Ground-state bootstrap of a soft mode with two components

On the whole of ℝ², with ħ = 1, H = ½(p_x² + p_y²) + V and
  V = 0.25(x² + y²) + 0.25(x² + y²)² + 0.5x²y² − 3x.
Bound the ground energy E₀ on both sides.

Bounds, including derived ones, are rounded outwards (lower ones down, upper ones up). Widths, growth factors and percentages come from the printed numbers.

Expanded, V = 0.25x⁴ + x²y² + 0.25y⁴ + 0.25x² + 0.25y² − 3x. The ground state is invariant under y → −y. The partial derivatives of V are
  V_x = x³ + 2xy² + 0.5x − 3
  V_y = 2x²y + y³ + 0.5y
Stationarity, ⟨[H, O]⟩ = 0, gives
  O = xp_x: ⟨p_x²⟩ = ⟨x⁴⟩ + 2⟨x²y²⟩ + 0.5⟨x²⟩ − 3⟨x⟩
  O = yp_y: ⟨p_y²⟩ = 2⟨x²y²⟩ + ⟨y⁴⟩ + 0.5⟨y²⟩
  O = p_x: ⟨x³⟩ + 2⟨xy²⟩ + 0.5⟨x⟩ − 3 = 0
So E₀ = ⟨ε⟩, with ε = 0.75x⁴ + 3x²y² + 0.75y⁴ + 0.5x² + 0.5y² − 4.5x.

Every state has ⟨O†O⟩ ≥ 0, and the ground state also has ⟨O†[H, O]⟩ ≥ 0, as O cannot lower its energy. For O = ∂_x + W, with a polynomial W, these are ⟨P⟩ ≥ 0 and ⟨N⟩ ≥ 0, where
  P = xV_x + W² − W_x, N = ½V_xx − 2WV_x + 0.5|∇W|², and likewise in the other variables.

From below:
  O = ∂_x − 1.9 + x + 0.5x² + 0.5y²: P₁ = 1.25x⁴ + 2.5x²y² + 0.25y⁴ + x³ + xy² − 0.4x² − 1.9y² − 7.8x + 2.61
  O = ∂_y + 1.2y + 0.6xy: P₂ = 2.36x²y² + y⁴ + 1.44xy² + 1.94y² − 0.6x − 1.2
  ε − 0.5P₁ − 0.49P₂ − 0.02V_x = 0.125x⁴ + 0.5936x²y² + 0.135y⁴ − 0.52x³ − 1.2456xy² + 0.7x² + 0.4994y² − 0.316x − 0.657
This equals −0.714 + Σ vᵀGv, where the positive pivots of G's Gaussian elimination show that it is a sum of squares:
  v = (y², x², x, 1), G = [0.135, 0.1133, −0.2488, 0.0587; 0.1133, 0.125, −0.26, 0.0701; −0.2488, −0.26, 0.5598, −0.158; 0.0587, 0.0701, −0.158, 0.057], pivots ≈ 0.14, 0.030, 0.014, 0.0023
  v = (xy, y), G = [0.367, −0.374; −0.374, 0.382], pivots ≈ 0.37, 8.7×10⁻⁴
Hence E₀ ≥ −0.714.

From above:
  O = ∂_x + 2.4x: N₃ = −4.8x⁴ − 9.6x²y² − 0.9x² + y² + 14.4x + 3.13
  O = ∂_y + 2.2y: N₄ = −8.8x²y² − 4.4y⁴ + x² − 0.7y² + 2.67
  −ε − 0.24N₃ − 0.25N₄ − 0.69V_x = 0.402x⁴ + 1.504x²y² + 0.35y⁴ − 0.69x³ − 1.38xy² − 0.534x² − 0.565y² + 0.699x + 0.6513
This equals 0.19 + Σ vᵀGv:
  v = (y², x², x, 1), G = [0.35, 0.362, −0.31, −0.3875; 0.362, 0.402, −0.345, −0.42; −0.31, −0.345, 0.306, 0.3495; −0.3875, −0.42, 0.3495, 0.4613], pivots ≈ 0.35, 0.028, 0.0099, 0.0074
  v = (xy, y), G = [0.78, −0.38; −0.38, 0.21], pivots ≈ 0.78, 0.025
Hence E₀ ≤ −0.19.

Give weight 1 to x and y and weight 2 to each momentum. Both conditions, for all O up to a total weight, and stationarity, for products of two such O, form a semidefinite program in the moments. Its least and greatest ⟨H⟩ bound E₀, and its duals are checked exactly. The width between the bounds is relative to the zero-point energy, E₀ − min V ≈ 2.13.

constraints | free moments | lower | upper | width | seconds
⟨V⟩ with position moments only | 8 | −2.7656 | none | — | 0.01
weight 2, without ⟨O†[H, O]⟩ ≥ 0 | 7 | −0.701 | none | — | 0.02
weight 2 (8 operators) | 10 | −0.701 | −0.40 | 0.14 | 0.03
weight 3 (16 operators) | 20 | −0.6411 | −0.6356 | 0.0026 | 0.06
weight 4 (30 operators) | 30 | −0.6386935 | −0.63858 | 5.3×10⁻⁵ | 0.2
weight 5 (50 operators) | 48 | −0.63868447 | −0.63868445 | 9.4×10⁻⁹ | 0.8

Trial states give E₀ ≤ −0.619 (Hartree product) and E₀ ≤ −0.63868446 (44 oscillator states a variable). The bootstrap's upper bound passes the first at weight 3.

With constraints left out at weight 3, each bound's distance from the opposite end of the best interval, [−0.63868447, −0.63868446], grows by the factor in brackets:

restriction | lower | upper
momenta appear in no product | −0.6451 (×2.7) | −0.41 (×74)
no O above weight 2 mixes variables | −0.657 (×7.6) | −0.560 (×26)
⟨O†[H, O]⟩ ≥ 0 only to weight 2, stationarity kept | −0.701 (×26) | −0.40 (×77)
⟨O†O⟩ only to weight 2 | −0.701 (×26) | −0.50 (×45)
no O of weight 3 acts on x | −0.672 (×14) | −0.47 (×55)

The same constraints bound other means. The further columns are uncertified.

mean of | certified at weight 3 | a loose optimum at weight 2, without ⟨O†[H, O]⟩ ≥ 0 | Hartree product state
x | [1.0661, 1.0683] | 1.04 | 1.07
x² | [1.3721, 1.3765] | 1.33 | 1.37
y² | [0.2613, 0.2647] | 0.28 | 0.25
x²y² | [0.3169, 0.3223] | 0.30 | 0.34
x⁴ | [2.970, 2.981] | 2.89 | 2.94
p_x² | [1.0965, 1.1021] | 1.04 | 1.11

The covariance of x² and y² is in [−0.048, −0.036], so they are anticorrelated. O = y − 0.15xy − 0.04x²y − 0.01y³ has zero mean, ⟨O[H, O]⟩ ≤ 0.3156 and ⟨O²⟩ ≥ 0.1678, so E₁ − E₀ ≤ 1.881 (diagonalization gives 1.872). A Gaussian with variances 0.22 and 0.25, centred at (1.1, 0), gives E₀ ≤ −0.6058, above the best upper bound by 1.5% of the zero-point energy.